Temple and Lehmann bounds for an attractive power law in two dimensions, |m| = 1

In the continuum in two dimensions, H = −∇² + V(r) (ħ = 1, mass ½), with V(r) = −1/√r. Bound the lowest level E with |m| = 1, using N-term polynomials in r times r^(3/2) e^(−0.35r) or in r² times r^(3/2) e^(−0.03r²) as reduced radial functions. Errors are relative to the binding energy.

Bounds are rounded outwards (lower ones down, upper ones up), and Temple's parameter ρ is rounded down. Errors and the gap come from the printed numbers.

Temple's bound, E ≥ ⟨H⟩ − σ²/(ρ − ⟨H⟩) with σ² = ⟨H²⟩ − ⟨H⟩², follows from (H − E)(H − ρ) ≥ 0. It needs a ρ above ⟨H⟩ and no higher than the rest of this sector's spectrum. Interval arithmetic shows V ≥ −0.1713 − 1.46/r. That Coulomb potential, a constant plus −b/r with b = 1.46, adds −b²/(2n + 3)² to that constant for n nodes. It therefore has its second level at −0.1713 − (1.46/5)² ≈ −0.25656, so take ρ = −0.257. For reference, node counting gives −0.342839740 < E < −0.342839738. The tables give the N-term Ritz upper bound, that state's variance and Temple bound, and Lehmann's lower bound. Brackets give errors from the middle of the node count's interval.

For u = r^(3/2) e^(−0.35r), Hu/u = 1.05/r − 1/√r − 0.1225. ⟨1/r⟩ = 7/30 ≈ 0.2333333 and ⟨1/√r⟩ = √70 √π/32 ≈ 0.4634192, so ⟨H⟩ ≈ −0.3409192. The square is 1.1025/r² − 2.1/r^(3/2) + 0.74275/r + 0.245/√r + 0.01500625, so ⟨H²⟩ ≈ 0.0900375 − 0.2724905 + 0.1733083 + 0.1135377 + 0.0150063 ≈ 0.1193993 and σ² ≈ 0.0031734. Temple subtracts 0.0031734/0.083919 ≈ 0.03782.
With u normalized and ru added, the matrices of 1, H and H² are S ≈ [[1, 5.71429], [5.71429, 40.8163]], H ≈ [[−0.340919, −1.9671], [−1.9671, −12.8956]] and G ≈ [[0.119399, 0.659387], [0.659387, 4.27939]]. From the unrounded entries, Ritz's equation is λ² + 0.530375λ + 0.0645448 ≈ 0. Lehmann's bound, the best Temple bound in the span, is the root below ρ of det(G − ρH − λ(H − ρS)), here λ² − 0.0873947λ − 0.150322 ≈ 0.
N | Ritz | its σ² | its Temple bound | Lehmann
1 | −0.3409 (0.57%) | 0.00317 | −0.379 (11%) | −0.379 (11%)
2 | −0.3412 (0.48%) | 0.00220 | −0.368 (7.3%) | −0.3465 (1.1%)
3 | −0.34262 (0.064%) | 0.000400 | −0.3473 (1.3%) | −0.3441 (0.37%)
4 | −0.342824 (0.0046%) | 0.0000642 | −0.34358 (0.22%) | −0.34311 (0.079%)
6 | −0.34283896 (0.00023%) | 0.0000145 | −0.34301 (0.050%) | −0.342920 (0.023%)
8 | −0.34283944 (0.000087%) | 7.97×10⁻⁶ | −0.342933 (0.027%) | −0.342881 (0.012%)
At N = 8 (70 ms), the Ritz state's innermost 1% of probability carries 98% of σ², and its outermost 1% carries under 1%. The node count's ρ = −0.233 would take Lehmann's bound to −0.342868 (0.0082%).

For u = r^(3/2) e^(−0.03r²), Hu/u = −1/√r + 0.24 − 0.0036r². ⟨1/√r⟩ ≈ 0.454865 and ⟨r²⟩ = 100/3 ≈ 33.3333, so ⟨H⟩ ≈ −0.334865. The square is 1/r − 0.48/√r + 0.0576 + 0.0072r^(3/2) − 0.001728r² + 0.00001296r⁴, so ⟨H²⟩ ≈ 0.217080 − 0.218335 + 0.057600 + 0.095522 − 0.057600 + 0.021600 ≈ 0.115867 and σ² ≈ 0.003732. Temple subtracts 0.003732/0.07787 ≈ 0.04793.
Adding r²u gives S ≈ [[1, 33.3333], [33.3333, 1666.67]], H ≈ [[−0.334865, −11.2669], [−11.2669, −474.733]] and G ≈ [[0.115867, 3.89184], [3.89184, 152.282]]. From the unrounded entries, Ritz's equation is λ² + 0.507087λ + 0.0576514 ≈ 0. Lehmann's is λ² + 0.445789λ + 0.0244946 ≈ 0.
N | Ritz | its σ² | its Temple bound | Lehmann
1 | −0.3348 (2.3%) | 0.00373 | −0.383 (12%) | −0.383 (12%)
2 | −0.3349 (2.3%) | 0.00366 | −0.382 (11%) | −0.382 (11%)
3 | −0.3411 (0.51%) | 0.00191 | −0.364 (6.2%) | −0.360 (5.0%)
4 | −0.3412 (0.48%) | 0.00184 | −0.364 (6.2%) | −0.360 (5.0%)
6 | −0.34222 (0.18%) | 0.00118 | −0.357 (4.1%) | −0.354 (3.3%)
8 | −0.34252 (0.093%) | 0.000846 | −0.3525 (2.8%) | −0.3508 (2.3%)
At N = 8 (90 ms), the Ritz state's innermost 1% of probability carries 67% of σ², and its outermost 1% carries 2%.

With ρ = −0.257, the tables give at best −0.342881 ≤ E ≤ −0.34283944, a gap of 0.012%.